Raising a lower bound with many small moment matrices: 5 electrons in 6 orbitals of Al₃ as a chain with spacing 2.55 Å and an angle of 110°

Al₃, as a chain with spacing 2.55 Å and an angle of 110°. It lies in the yz plane. We keep 5 electrons in 6 localized ROHF/cc-pVDZ orbitals of the doublet, and freeze the other 34. Filled in the mean field: 1 = s(Al1), 2 = σ(Al1–Al2). Half filled: 3 = σ(Al1–Al2–Al3). Empty: 4 = px(Al1), 5 = π*(Al1–Al2), 6 = σ*(Al1–Al2).

Let a_p and b_p remove an up and a down electron from orbital p, and E_pq = a_p†a_q + b_p†b_q. Then H = Σ h_pq E_pq + ½ Σ (pq|rs) (E_pq E_rs − δ_qr E_ps) is defined by these rounded integrals, with h_pq = h_qp and (pq|rs) = (qp|rs) = (rs|pq). Any others are set to zero. That can drop small repulsion integrals, apart from their mean field, which we add to h. With that and the rounding, this H is only a model of the active space. Energies are in millihartree.
h11 = −1321, h22 = −1474, h33 = −1052, h44 = −1158, h55 = −1102, h66 = −1004, h12 = −121, h13 = −24, h15 = −16, h16 = −119, h23 = −42, h25 = 26, h26 = −22, h35 = −77, h36 = −50, h56 = 6
(11|11) = 352, (11|22) = 231, (11|33) = 179, (11|44) = 310, (11|55) = 289, (11|66) = 258, (22|22) = 393, (22|33) = 252, (22|44) = 246, (22|55) = 246, (22|66) = 307, (33|33) = 239, (33|44) = 181, (33|55) = 198, (33|66) = 225, (44|44) = 319, (44|55) = 264, (44|66) = 251, (55|55) = 280, (55|66) = 247, (66|66) = 283
(12|12) = 12, (13|13) = 16, (14|14) = 64, (15|15) = 58, (16|16) = 34, (23|23) = 30, (24|24) = 12, (25|25) = 12, (26|26) = 51, (35|35) = 30, (36|36) = 18, (45|45) = 16, (46|46) = 15, (56|56) = 16
(11|13) = −25, (11|15) = 16, (11|23) = 20, (11|25) = −13, (11|26) = 45, (11|35) = 46, (11|36) = 29, (22|12) = 25, (22|13) = 16, (22|16) = 48, (22|26) = −29, (33|13) = 18, (33|16) = 23, (33|26) = −23, (33|35) = −17, (44|12) = 19, (44|13) = −15, (44|16) = 17, (44|23) = 18, (44|25) = −13, (44|26) = 38, (44|35) = 39, (44|36) = 21, (55|12) = 15, (55|16) = 16, (55|26) = 25, (55|35) = 34, (55|36) = 16, (66|12) = 17, (66|16) = 25, (66|23) = 12
(12|16) = 16, (13|15) = 14, (13|16) = 14, (14|24) = 14, (14|46) = 14, (15|23) = 15, (15|56) = 13, (24|46) = 12, (26|35) = 25, (35|36) = 12

E₀ is the lowest energy of this finite-basis H for 5 electrons with total spin 1/2. ⟨H⟩ is linear in the moments γ_pq = ⟨E_pq⟩ and Γ(pq|rs) = ⟨E_pq E_rs⟩ − δ_qr γ_ps, the spin-free one- and two-electron reduced density matrices (RDMs). As H is real, we can take the state to be real, with γ_pq = γ_qp and Γ(pq|rs) = Γ(rs|pq) = Γ(qp|sr). Minimizing ⟨H⟩ over all values of the moments that meet a chosen set of necessary conditions is a semidefinite program, and gives a lower bound (the variational 2-RDM method, or bootstrap).

Our operators are the excitations E_pq, the triplet excitations M_pq = √6 b_p†a_q, the singlet pairs S_pq = b_q a_p + b_p a_q, the triplet pairs T_pq = √6 a_q a_p, the hole pairs S† and T†, and c_p = √2 a_p and c†. The square roots only clear fractions. Averaging a state over all directions of its spin leaves γ and Γ unchanged, so we always do so, for trial states too. Then γ and Γ determine the averages of our operators' products, through ⟨a_p†a_q⟩ = γ_pq/2, ⟨a_p†b_r†b_s a_q⟩ = [2Γ(pq|rs) + Γ(ps|rq)]/6 and ⟨a_p†a_r†a_s a_q⟩ = [Γ(pq|rs) − Γ(ps|rq)]/6, and the same with a and b exchanged.

The N-representability conditions that we impose are:
- Sum rules, two for the number of electrons and one for the total spin: Σ γ_pp = 5, Σ_r Γ(pq|rr) = 4γ_pq and Σ Γ(pq|qp) = −4.
- The square O†O has ⟨O†O⟩ ≥ 0 for every real combination O of the operators in a chosen basis, so that their moment matrix ⟨A†B⟩ is positive semidefinite. It has a block for each type of operator, and the constant 1 counts as type E. Complete blocks give the P (S, T), Q (S†, T†) and G (E, M) conditions.

For a cubic operator O, the three-body terms cancel in the anticommutator {O†, O} = O†O + OO†, which we take as its square. So ⟨{O†, O}⟩ ≥ 0 is one more condition on the same moments (Erdahl). Cubic operators in the basis get blocks of their own, with entries ⟨{A†, B}⟩. The blocks Ec and Ma hold the products E_pq c_r (spin 1/2) and M_pq a_r (spin 3/2), and if complete they give the T2 condition. Sc and Ta hold S_pq c_r (spin 1/2) and T_pq a_r (spin 3/2), and give T1. Not all are independent, as S_pq c_r + S_qr c_p + S_rp c_q = 0.

This H is small enough to diagonalize, so we do that first. To make a trial state, we take the main kets of the exact lowest state, and optimize and round their amplitudes. This trial state, which we don't normalize, gives an upper bound. In its kets, pq creates the singlet pair a_p†b_q† + a_q†b_p†, pp creates a_p†b_p†, and a lone p creates a_p†.
ψ = 200|11 22 3⟩ − 31|22 44 3⟩ − 26|22 55 3⟩ − 12|11 66 3⟩ − 10|11 33 2⟩ + 10|22 33 5⟩ + 9|22 33 1⟩ − 8|11 26 5⟩ + 7|15 33 2⟩ − 7|22 66 3⟩ − 5|12 55 3⟩ + 5|22 35 1⟩ − 4|11 55 3⟩ + 4|22 33 6⟩ + 3|11 22 6⟩ − 3|11 44 3⟩ + 3|12 33 5⟩ + 3|16 22 3⟩ + 3|33 55 2⟩ − 2|11 35 2⟩ − 2|12 66 3⟩ − 2|22 44 1⟩ + 2|33 44 2⟩ + 2|44 66 3⟩ + 2|55 66 3⟩ + |11 66 5⟩ + |12 44 3⟩ + |16 22 5⟩ − |16 33 2⟩ − |22 66 5⟩ + |26 44 5⟩ − |26 55 3⟩ + |44 55 3⟩
Its energy is U ≈ −4207.189, and its correlation energy, counted from its first ket, is 26. The orbitals hold 1.91, 1.98, 1.01, 0.05, 0.04 and 0.01 electrons. By the gap we mean U minus the lower bound, and by a gain or loss a rise or fall of the lower bound. We also use E₀ to judge our progress and decide when to stop.

We start with every linear and quadratic operator in the basis. The bound is then −4216.77.

Small matrices are cheaper than large ones, so instead of enlarging that basis we now choose small sets of operators of one type, and require each set's own moment matrix to be positive semidefinite. Sets may overlap. A step can start a new set, extend one, or merge two, and its cost is the number of new entries below the diagonal. At each step we look for moves that would rule out the current minimizer, and shortlist them by cheap estimates that use ψ. We try each candidate by solving again, and keep the one that gains most for its cost. Those that we show or work through are picked afterwards: the best of each sort of move, and a random sample of the others. Choices are made before rounding, and ties or very near ties are broken arbitrarily. Gains, losses and computed bounds follow from the rounded gaps, so a very small gain or loss shows as zero. Moments, matrix entries, weights and other diagnostics are each rounded from unrounded values, so they can disagree in the last digits, or show as zero when small. Numbers are computed in floating point unless they are called proved. Proved bounds are rounded outwards, and the windows between them come from the printed numbers, as do percentages. By the minimizer we mean the optimal moments, taken near their analytic centre if they aren't unique.

Step 1. The gap is 9.58. We try 18 candidates, and show 6.
The minimizer has γ55 = 0.08 (0.04 in ψ) and Γ(11|22) = 3.59 (3.78 in ψ). For A = S33c5, B = S23c5 and C = S12c5,
⟨{A†, A}⟩ = 8 − 8γ33 − 4γ55 + 4Γ(33|33) + 4Γ(33|55) = 0.06
⟨{A†, B}⟩ = −4γ23 + 4Γ(23|33) + 2Γ(23|55) = 0.082, ⟨{B†, B}⟩ = 4 − 2γ22 − 2γ33 − 2γ55 + 2Γ(22|33) + Γ(22|55) + 2Γ(23|32) + Γ(33|55) = 0.04
⟨{A†, C}⟩ = 4Γ(13|23) = 0.039, ⟨{B†, C}⟩ = −2γ13 + 2Γ(12|23) + 2Γ(13|22) + Γ(13|55) = 0.00, ⟨{C†, C}⟩ = 4 − 2γ11 − 2γ22 − 2γ55 + 2Γ(11|22) + Γ(11|55) + 2Γ(12|21) + Γ(22|55) = 0.00
So O = A − 0.9B − 0.8C has ⟨{O†, O}⟩ = −0.12, against 0.066 in ψ.
candidate | a violated O | ⟨{O†, O}⟩ | in ψ | cost | gain
start {E14c5, E41c5} | E41c5 + 0.2 E14c5 | −0.016 | 0.021 | 1 | 0.05
start {S12c5, S23c5, S33c5} | S33c5 − 0.9 S23c5 − 0.8 S12c5 | −0.12 | 0.066 | 3 | 0.17
start {S12c6, S13c6} | S12c6 + 0.2 S13c6 | −0.017 | 0.011 | 1 | 0.07
start {S13c4, S15c4, S33c4} | S13c4 + 0.9 S33c4 + 0.8 S15c4 | −0.19 | 0.057 | 3 | 0.47
start {S13c5, S23c5, S33c5} | S33c5 + 0.9 S13c5 − 0.8 S23c5 | −0.23 | 0.077 | 3 | 0.63
start {T12a6, T35a6} | T12a6 − 0.1 T35a6 | −0.023 | 0.014 | 1 | 0.10
We start {S13c5, S23c5, S33c5}.

The dual solution is a certificate: it writes ⟨H⟩ as the bound plus nonnegative terms, such as weighted squares. A term's slack is its value in ψ, so the slacks add up to the gap and show where the bound, or ψ, falls short. In a tight certificate, an operator's square can therefore have a large weight only if the operator nearly annihilates ψ. A certificate's split into squares isn't unique, so squares that we quote in different places can come from different splits.

Step 2. The gap is 8.95. We try 21 candidates, and show 7.
Terms with most slack, taking at most one from each block: the square of E11 + 0.99 E26 + 0.86 E44 − 2.14 + … with weight 69 has 1.5; the square of S11† + 0.45 S12† + 0.24 S26† + 0.23 S22† + … with weight 40 has 0.9; the square of M11 + 0.91 M21 − 0.4 M26 − 0.23 M36 + … with weight 22 has 0.7.
The off-diagonal moments that lower the minimizer's energy most, relative to ψ, are γ35 = 0.07 (0.01 in ψ; coefficient −154 in ⟨H⟩, counting every term with this moment), γ12 = 0.038 (0.010 in ψ; coefficient −242 in ⟨H⟩) and Γ(26|35) = −0.14 (−0.08 in ψ; coefficient 50 in ⟨H⟩).
The minimizer has Γ(12|33) = 0.06 (0.01 in ψ; coefficient 0 in ⟨H⟩) and γ55 = 0.078 (0.044 in ψ). For A = S13c5, B = S23c5, C = S33c5 and D = S33c1,
⟨{A†, A}⟩ = 4 − 2γ11 − 2γ33 − 2γ55 + 2Γ(11|33) + Γ(11|55) + 2Γ(13|31) + Γ(33|55) = 0.072
⟨{A†, B}⟩ = −2γ12 + 2Γ(12|33) + Γ(12|55) + 2Γ(13|32) = 0.027, ⟨{B†, B}⟩ = 4 − 2γ22 − 2γ33 − 2γ55 + 2Γ(22|33) + Γ(22|55) + 2Γ(23|32) + Γ(33|55) = 0.058
⟨{A†, C}⟩ = −4γ13 + 4Γ(13|33) + 2Γ(13|55) = −0.042, ⟨{B†, C}⟩ = −4γ23 + 4Γ(23|33) + 2Γ(23|55) = 0.049, ⟨{C†, C}⟩ = 8 − 8γ33 − 4γ55 + 4Γ(33|33) + 4Γ(33|55) = 0.111
⟨{A†, D}⟩ = 2γ35 + 2Γ(13|51) − 2Γ(33|35) = −0.105, ⟨{B†, D}⟩ = 2Γ(15|32) = 0.043, ⟨{C†, D}⟩ = −4γ15 + 4Γ(15|33) = −0.015, ⟨{D†, D}⟩ = 8 − 4γ11 − 8γ33 + 4Γ(11|33) + 4Γ(33|33) = 0.42
So O = A − B + 0.7C + 0.4D has ⟨{O†, O}⟩ = −0.057, against 0.086 in ψ.
candidate | a violated O | ⟨{O†, O}⟩ | in ψ | cost | gain
add S33c1 to {S13c5, S23c5, S33c5} | S13c5 − S23c5 + 0.7 S33c5 + 0.4 S33c1 | −0.057 | 0.086 | 3 | 0.23
start {M31a6, M32a6, M62a6} | M62a6 + 0.5 M32a6 + 0.3 M31a6 | −0.023 | 0.018 | 3 | 0.23
start {M32a6, M62a6} | M62a6 + 0.2 M32a6 | −0.013 | 0.0034 | 1 | 0.18
start {S12c4, S33c4} | S33c4 − 0.4 S12c4 | −0.056 | 0.028 | 1 | 0.07
start {S13c4, S15c4, S33c4} | S33c4 + 0.9 S13c4 + 0.9 S15c4 | −0.18 | 0.059 | 3 | 0.37
start {T12a6, T13a6} | T12a6 + 0.3 T13a6 | −0.022 | 0.0094 | 1 | 0.09
start {T12a6, T35a6} | T12a6 − 0.1 T35a6 | −0.021 | 0.014 | 1 | 0.08
We start {M32a6, M62a6}.

Step 3. The gap is 8.77. We try 18 candidates, and show 4.
The minimizer has Γ(13|51) = −0.06 (0.00 in ψ; coefficient 28 in ⟨H⟩) and γ35 = 0.06 (0.01 in ψ; coefficient −154 in ⟨H⟩). For A = S13c4 and B = S15c4,
⟨{A†, A}⟩ = 4 − 2γ11 − 2γ33 − 2γ44 + 2Γ(11|33) + Γ(11|44) + 2Γ(13|31) + Γ(33|44) = 0.04
⟨{A†, B}⟩ = −2γ35 + 2Γ(11|35) + 2Γ(13|51) + Γ(35|44) = −0.102, ⟨{B†, B}⟩ = 4 − 2γ11 − 2γ44 − 2γ55 + Γ(11|44) + 2Γ(11|55) + 2Γ(15|51) + Γ(44|55) = 0.07
So O = A + 0.8B has ⟨{O†, O}⟩ = −0.078, against 0.033 in ψ.
candidate | a violated O | ⟨{O†, O}⟩ | in ψ | cost | gain
add S33c1 to {S13c5, S23c5, S33c5} | S13c5 − 0.9 S23c5 + 0.7 S33c5 + 0.3 S33c1 | −0.048 | 0.079 | 3 | 0.21
start {M11a5, M53a5} | M53a5 − 0.3 M11a5 | −0.040 | 0.025 | 1 | 0.06
start {S13c4, S15c4} | S13c4 + 0.8 S15c4 | −0.078 | 0.033 | 1 | 0.16
start {T12a6, T13a6, T35a6} | T12a6 + 0.2 T13a6 − 0.1 T35a6 | −0.029 | 0.017 | 3 | 0.19
We start {S13c4, S15c4}.

Step 4. The gap is 8.61. We try 20 candidates, and show 7.
Slack in each block or other part of the certificate, leaving out any that rounds to zero: E 3.7, M 1.6, S 1.1, S† 1.1, T 0.5, Ma 0.1, Sc 0.5.
The minimizer has Γ(14|41) = −0.024 (−0.001 in ψ; coefficient 64 in ⟨H⟩) and Γ(44|55) = 0.04 (0.00 in ψ). For A = E41c5 and B = E14c5,
⟨{A†, A}⟩ = 2γ44 + Γ(11|55) + 2Γ(14|41) − Γ(44|55) = 0.096
⟨{A†, B}⟩ = 2Γ(14|14) = −0.634, ⟨{B†, B}⟩ = 2γ11 − Γ(11|55) + 2Γ(14|41) + Γ(44|55) = 3.67
So O = A + 0.17B has ⟨{O†, O}⟩ = −0.013, against 0.014 in ψ.
candidate | a violated O | ⟨{O†, O}⟩ | in ψ | cost | gain
add S15c2 to {S13c5, S23c5, S33c5} | S15c2 − S23c5 + 0.8 S33c5 + 0.7 S13c5 | −0.048 | 0.084 | 3 | 0.11
add S33c4 to {S13c4, S15c4} | S33c4 + 0.4 S15c4 | −0.055 | 0.031 | 2 | 0.21
start {E14c5, E41c5} | E41c5 + 0.17 E14c5 | −0.013 | 0.014 | 1 | 0.05
start {E42c6, E46c2} | E46c2 − 0.8 E42c6 | −0.034 | 0.021 | 1 | 0.05
start {S14c5, S33c4} | S33c4 − 0.3 S14c5 | −0.040 | 0.029 | 1 | 0.03
start {S33c4, S45c1} | S33c4 − 0.3 S45c1 | −0.041 | 0.029 | 1 | 0.03
start {T12a6, T35a6} | T12a6 − 0.1 T35a6 | −0.022 | 0.014 | 1 | 0.10
We add S33c4 to {S13c4, S15c4}.

Step 5. The gap is 8.40. We try 19 candidates, and show 5.
The minimizer has γ55 = 0.075 (0.044 in ψ) and Γ(12|33) = 0.06 (0.01 in ψ; coefficient 0 in ⟨H⟩). For A = S23c5, B = S13c5, C = S33c5 and D = S33c1,
⟨{A†, A}⟩ = 4 − 2γ22 − 2γ33 − 2γ55 + 2Γ(22|33) + Γ(22|55) + 2Γ(23|32) + Γ(33|55) = 0.056
⟨{A†, B}⟩ = −2γ12 + 2Γ(12|33) + Γ(12|55) + 2Γ(13|32) = 0.030, ⟨{B†, B}⟩ = 4 − 2γ11 − 2γ33 − 2γ55 + 2Γ(11|33) + Γ(11|55) + 2Γ(13|31) + Γ(33|55) = 0.093
⟨{A†, C}⟩ = −4γ23 + 4Γ(23|33) + 2Γ(23|55) = 0.050, ⟨{B†, C}⟩ = −4γ13 + 4Γ(13|33) + 2Γ(13|55) = −0.032, ⟨{C†, C}⟩ = 8 − 8γ33 − 4γ55 + 4Γ(33|33) + 4Γ(33|55) = 0.089
⟨{A†, D}⟩ = 2Γ(15|32) = 0.042, ⟨{B†, D}⟩ = 2γ35 + 2Γ(13|51) − 2Γ(33|35) = −0.065, ⟨{C†, D}⟩ = −4γ15 + 4Γ(15|33) = −0.015, ⟨{D†, D}⟩ = 8 − 4γ11 − 8γ33 + 4Γ(11|33) + 4Γ(33|33) = 0.34
So O = A − 0.7B − 0.7C − 0.3D has ⟨{O†, O}⟩ = −0.026, against 0.064 in ψ.
candidate | a violated O | ⟨{O†, O}⟩ | in ψ | cost | gain
add S22c5 to {S13c5, S23c5, S33c5} | S23c5 − 0.8 S33c5 − 0.5 S13c5 − 0.4 S22c5 | −0.043 | 0.081 | 3 | 0.16
add S33c1 to {S13c5, S23c5, S33c5} | S23c5 − 0.7 S13c5 − 0.7 S33c5 − 0.3 S33c1 | −0.026 | 0.064 | 3 | 0.11
start {T12a6, T13a6} | T12a6 + 0.3 T13a6 | −0.029 | 0.0094 | 1 | 0.15
start {T12a6, T25a6} | T12a6 + 0.3 T25a6 | −0.016 | 0.0038 | 1 | 0.04
start {T12a6, T35a6} | T12a6 − 0.1 T35a6 | −0.024 | 0.014 | 1 | 0.11
We start {T12a6, T13a6}.

Step 6. The gap is 8.25. We try 18 candidates, and show 6.
candidate | a violated O | ⟨{O†, O}⟩ | in ψ | cost | gain
add T35a6 to {T12a6, T13a6} | T12a6 + 0.2 T13a6 − 0.1 T35a6 | −0.013 | 0.017 | 2 | 0.15
start {M44a6, M62a6} | M62a6 − 0.4 M44a6 | −0.011 | 0.0033 | 1 | 0.06
start {S11c6, S16c2, S22c6, S36c2} | S22c6 + 0.5 S16c2 + 0.5 S36c2 − 0.3 S11c6 | −0.046 | 0.023 | 6 | 0.15
start {S11c6, S22c6, S33c6} | S22c6 − 0.2 S11c6 + 0.2 S33c6 | −0.026 | 0.013 | 3 | 0.11
start {S12c5, S22c5, S23c5, S33c5} | S12c5 + 0.8 S23c5 − 0.6 S33c5 − 0.5 S22c5 | −0.091 | 0.061 | 6 | 0.20
start {T12a6, T13a6, T23a6, T25a6} | T12a6 − 0.5 T23a6 + 0.5 T25a6 + 0.2 T13a6 | −0.029 | 0.0041 | 6 | 0.16
We add T35a6 to {T12a6, T13a6}.

Step 7. The gap is 8.10. We try 19 candidates, and show 5.
The minimizer has Γ(66|66) = 0.021 (0.010 in ψ) and Γ(24|46) = −0.012 (0.000 in ψ; coefficient 24 in ⟨H⟩). For A = M62a6 and B = M44a6,
⟨{A†, A}⟩ = 3γ66 − Γ(22|66) − 2Γ(26|62) − 3Γ(66|66) = 0.001
⟨{A†, B}⟩ = −2Γ(24|46) − Γ(26|44) = 0.028, ⟨{B†, B}⟩ = 3γ44 − 3Γ(44|44) − Γ(44|66) − 2Γ(46|64) = 0.06
So O = A − 0.4B has ⟨{O†, O}⟩ = −0.012, against 0.0033 in ψ.
candidate | a violated O | ⟨{O†, O}⟩ | in ψ | cost | gain
add M44a6 to {M32a6, M62a6} | M62a6 − 0.4 M44a6 | −0.012 | 0.0033 | 2 | 0.08
start {E14c5, E41c5} | E41c5 + 0.17 E14c5 | −0.011 | 0.014 | 1 | 0.02
start {M12a5, M43a4, M53a5} | M53a5 − 0.6 M43a4 + 0.2 M12a5 | −0.040 | 0.022 | 3 | 0.05
start {M12a5, M53a5} | M53a5 + 0.2 M12a5 | −0.016 | 0.022 | 1 | 0.01
start {M44a6, M62a6} | M62a6 − 0.4 M44a6 | −0.012 | 0.0033 | 1 | 0.06
We start {M44a6, M62a6}.

Step 8. The gap is 8.04. We try 19 candidates, and show 7.
candidate | a violated O | ⟨{O†, O}⟩ | in ψ | cost | gain
add S22c5 to {S13c5, S23c5, S33c5} | S23c5 − 0.8 S33c5 − 0.5 S13c5 − 0.4 S22c5 | −0.036 | 0.081 | 3 | 0.12
add S23c1 to {S13c5, S23c5, S33c5} | S33c5 − 0.9 S23c5 + 0.7 S13c5 + 0.1 S23c1 | −0.027 | 0.069 | 3 | 0.09
add S16c4 to {S13c4, S15c4, S33c4} | S15c4 + 0.9 S13c4 + 0.3 S16c4 | −0.011 | 0.036 | 3 | 0.07
start {E14c5, E41c5} | E41c5 + 0.17 E14c5 | −0.0084 | 0.014 | 1 | 0.02
start {E14c5, E41c5, E42c5} | E41c5 − 0.3 E42c5 + 0.16 E14c5 | −0.015 | 0.012 | 3 | 0.04
start {S11c6, S22c6, S36c2} | S22c6 + 0.3 S36c2 − 0.2 S11c6 | −0.022 | 0.013 | 3 | 0.06
start {S12c5, S22c5, S23c5, S33c5} | S12c5 + 0.8 S23c5 − 0.6 S33c5 − 0.5 S22c5 | −0.095 | 0.061 | 6 | 0.22
We add S22c5 to {S13c5, S23c5, S33c5}.

Step 9. The gap is 7.92. We try 20 candidates, and show 6.
The minimizer has Γ(22|22) = 1.91 (1.97 in ψ). For A = S22c6 and B = S11c6,
⟨{A†, A}⟩ = 8 − 8γ22 − 4γ66 + 4Γ(22|22) + 4Γ(22|66) = 0.005
⟨{A†, B}⟩ = 4Γ(12|12) = 0.101, ⟨{B†, B}⟩ = 8 − 8γ11 − 4γ66 + 4Γ(11|11) + 4Γ(11|66) = 0.41
So O = A − 0.2B has ⟨{O†, O}⟩ = −0.019, against 0.012 in ψ.
candidate | a violated O | ⟨{O†, O}⟩ | in ψ | cost | gain
add S12c3 to {S13c5, S22c5, S23c5, S33c5} | S23c5 − 0.8 S33c5 − 0.6 S13c5 − 0.3 S22c5 + 0.1 S12c3 | −0.014 | 0.085 | 4 | 0.07
add S12c5 to {S13c5, S22c5, S23c5, S33c5} | S12c5 + 0.7 S23c5 − 0.5 S33c5 − 0.4 S22c5 | −0.062 | 0.043 | 4 | 0.20
start {E14c5, E15c4, E41c5, E45c1} | E45c1 − 0.8 E41c5 − 0.3 E14c5 − 0.2 E15c4 | −0.045 | 0.035 | 6 | 0.09
start {E14c5, E41c5} | E41c5 + 0.17 E14c5 | −0.0078 | 0.014 | 1 | 0.02
start {M12a5, M43a4, M53a5} | M53a5 − 0.7 M43a4 + 0.2 M12a5 | −0.040 | 0.022 | 3 | 0.05
start {S11c6, S22c6} | S22c6 − 0.2 S11c6 | −0.019 | 0.012 | 1 | 0.07
We start {S11c6, S22c6}.

Step 10. The gap is 7.85. We try 20 candidates, and show 6.
The minimizer has Γ(45|54) = −0.027 (0.000 in ψ; coefficient 16 in ⟨H⟩) and Γ(14|41) = −0.018 (−0.001 in ψ; coefficient 64 in ⟨H⟩). For A = E45c1, B = E41c5, C = E14c5 and D = E15c4,
⟨{A†, A}⟩ = 2γ44 − Γ(11|44) + Γ(11|55) + 2Γ(45|54) = 0.085
⟨{A†, B}⟩ = −γ44 − Γ(14|41) + Γ(15|51) − Γ(45|54) = −0.033, ⟨{B†, B}⟩ = 2γ44 + Γ(11|55) + 2Γ(14|41) − Γ(44|55) = 0.094
⟨{A†, C}⟩ = −Γ(14|14) = 0.306, ⟨{B†, C}⟩ = 2Γ(14|14) = −0.613, ⟨{C†, C}⟩ = 2γ11 − Γ(11|55) + 2Γ(14|41) + Γ(44|55) = 3.70
⟨{A†, D}⟩ = −Γ(14|14) = 0.306, ⟨{B†, D}⟩ = −Γ(14|14) = 0.31, ⟨{C†, D}⟩ = −γ11 − Γ(14|41) − Γ(15|51) + Γ(45|54) = −1.86, ⟨{D†, D}⟩ = 2γ11 − Γ(11|44) + 2Γ(15|51) + Γ(44|55) = 3.72
So O = A − 0.8B − 0.3C − 0.2D has ⟨{O†, O}⟩ = −0.044, against 0.035 in ψ.
candidate | a violated O | ⟨{O†, O}⟩ | in ψ | cost | gain
add S12c5 to {S13c5, S22c5, S23c5, S33c5} | S12c5 + 0.7 S23c5 − 0.5 S33c5 − 0.4 S22c5 | −0.064 | 0.043 | 4 | 0.19
add S23c1 to {S13c5, S22c5, S23c5, S33c5} | S23c5 − S33c5 − 0.7 S13c5 − 0.3 S22c5 − 0.1 S23c1 | −0.025 | 0.086 | 4 | 0.09
add S33c1 to {S13c5, S22c5, S23c5, S33c5} | S23c5 − 0.7 S13c5 − 0.7 S33c5 − 0.3 S22c5 − 0.3 S33c1 | −0.029 | 0.074 | 4 | 0.12
start {E14c5, E15c4, E41c5, E45c1} | E45c1 − 0.8 E41c5 − 0.3 E14c5 − 0.2 E15c4 | −0.044 | 0.035 | 6 | 0.09
start {M43a4, M53a5} | M43a4 − M53a5 | −0.035 | 0.022 | 1 | 0.01
start {S12c5, S22c5, S23c5, S33c5} | S12c5 + 0.7 S23c5 − 0.5 S33c5 − 0.4 S22c5 | −0.064 | 0.043 | 6 | 0.16
We add S12c5 to {S13c5, S22c5, S23c5, S33c5}.

Step 11. The gap is 7.66. We try 20 candidates, and show 7.
The minimizer has Γ(66|66) = 0.020 (0.010 in ψ) and Γ(26|62) = 0.005 (−0.001 in ψ; coefficient 51 in ⟨H⟩). For A = M62a6 and B = M62a3,
⟨{A†, A}⟩ = 3γ66 − Γ(22|66) − 2Γ(26|62) − 3Γ(66|66) = 0.0019
⟨{A†, B}⟩ = Γ(22|36) − Γ(23|62) − 3Γ(36|66) = 0.112, ⟨{B†, B}⟩ = 3γ66 + Γ(22|33) − 2Γ(22|66) − Γ(23|32) − Γ(26|62) − 2Γ(33|66) − Γ(36|63) = 2.97
So O = A − 0.04B has ⟨{O†, O}⟩ = −0.0023, against 0.0049 in ψ.
candidate | a violated O | ⟨{O†, O}⟩ | in ψ | cost | gain
add M62a3 to {M32a6, M62a6} | M62a6 − 0.04 M62a3 | −0.0023 | 0.0049 | 2 | 0.04
add M62a3 to {M44a6, M62a6} | M62a6 − 0.04 M62a3 | −0.0023 | 0.0049 | 2 | 0.06
add S33c1 to {S12c5, S13c5, S22c5, S23c5, S33c5} | S23c5 − 0.8 S13c5 − 0.8 S33c5 − 0.4 S33c1 | −0.027 | 0.073 | 5 | 0.12
start {E14c5, E41c5} | E41c5 + 0.17 E14c5 | −0.010 | 0.014 | 1 | 0.02
start {M11a2, M11a6, M12a6, M32a6} | M12a6 + 0.8 M11a6 − 0.4 M11a2 − 0.4 M32a6 | −0.027 | 0.026 | 6 | 0.06
start {M62a3, M62a6} | M62a6 − 0.04 M62a3 | −0.0023 | 0.0049 | 1 | 0.02
start {T12a6, T13a6, T23a6, T25a6} | T12a6 − 0.6 T23a6 + 0.6 T25a6 + 0.2 T13a6 | −0.025 | 0.0050 | 6 | 0.06
We add M62a3 to {M44a6, M62a6}.

Step 12. The gap is 7.60. We try 21 candidates, and show 4.
candidate | a violated O | ⟨{O†, O}⟩ | in ψ | cost | gain
add S33c1 to {S12c5, S13c5, S22c5, S23c5, S33c5} | S23c5 − 0.8 S13c5 − 0.8 S33c5 − 0.4 S33c1 | −0.025 | 0.073 | 5 | 0.12
add S36c5 to {S12c5, S13c5, S22c5, S23c5, S33c5} | S23c5 − 0.9 S33c5 − 0.7 S13c5 − 0.2 S22c5 − 0.1 S36c5 | −0.018 | 0.081 | 5 | 0.07
start {E14c5, E41c5, E42c5} | E41c5 − 0.2 E42c5 + 0.16 E14c5 | −0.014 | 0.011 | 3 | 0.03
start {M11a2, M11a3, M11a6, M12a6} | M12a6 + 0.9 M11a6 − 0.4 M11a3 − 0.3 M11a2 | −0.031 | 0.027 | 6 | 0.09
We add S33c1 to {S12c5, S13c5, S22c5, S23c5, S33c5}.

We stop here, because our limited search finds no candidate that gains much for its cost, though a wider one might. We end with 6 sets and 26 entries, for which the bound is −4214.67 and the gap is 7.48:
set | loss if removed
M32a6, M62a6 | 0.00
M44a6, M62a3, M62a6 | 0.11
S13c4, S15c4, S33c4 | 0.31
S11c6, S22c6 | 0.08
S12c5, S13c5, S22c5, S23c5, S33c1, S33c5 | 0.94
T12a6, T13a6, T35a6 | 0.25
Merging all the sets of each type would take 64 entries and leave a gap of 7.45.

Completing every cubic block would leave a gap of 1.845.

The sum-of-squares certificate for the conditions that we chose, rounded to rational numbers and verified in exact arithmetic, proves E₀ ≥ −4214.67. These are some of its main squares:
weight | operator | slack
142 | E26 + 0.4 E11 + 0.35 E44 − 0.75 + … | 0.9
52 | E14 + 0.34 E24 + 0.17 E41 + 0.12 E34 + … | 0.1
50 | E11 + 0.85 E44 + 0.72 E55 − 2.16 + … | 0.9
46 | S11† + 0.57 S12† + 0.26 S26† + 0.2 S22† + … | 0.8
40 | E15 + 0.69 E23 − 0.41 E21 + 0.29 E13 + … | 0.8
7.3 | S23c5 − 0.66 S33c5 − 0.54 S13c5 + 0.46 S12c5 + … | 0.5
The sum E11 + E44 + E55 counts the electrons in s(Al1), px(Al1) and π*(Al1–Al2) together, and that number fluctuates much less than its parts: its variance is 0.018 in ψ, against 0.17 for E11 alone.
Since E15 takes an electron from the nearly empty π*(Al1–Al2), it nearly annihilates ψ, and its square averages to only 0.040 there.
Since S23c5 takes an electron from the nearly empty π*(Al1–Al2), and its adjoint puts an electron into the nearly full σ(Al1–Al2), both nearly annihilate ψ, and its square averages to only 0.052 there.

With the trial state, we have proved −4214.67 ≤ E₀ ≤ −4207.18, a window of 7.49, or 29% of ψ's correlation energy. Our earlier diagonalization gave E₀ ≈ −4207.41, so the lower bound is off by 7.26 and the upper by 0.23.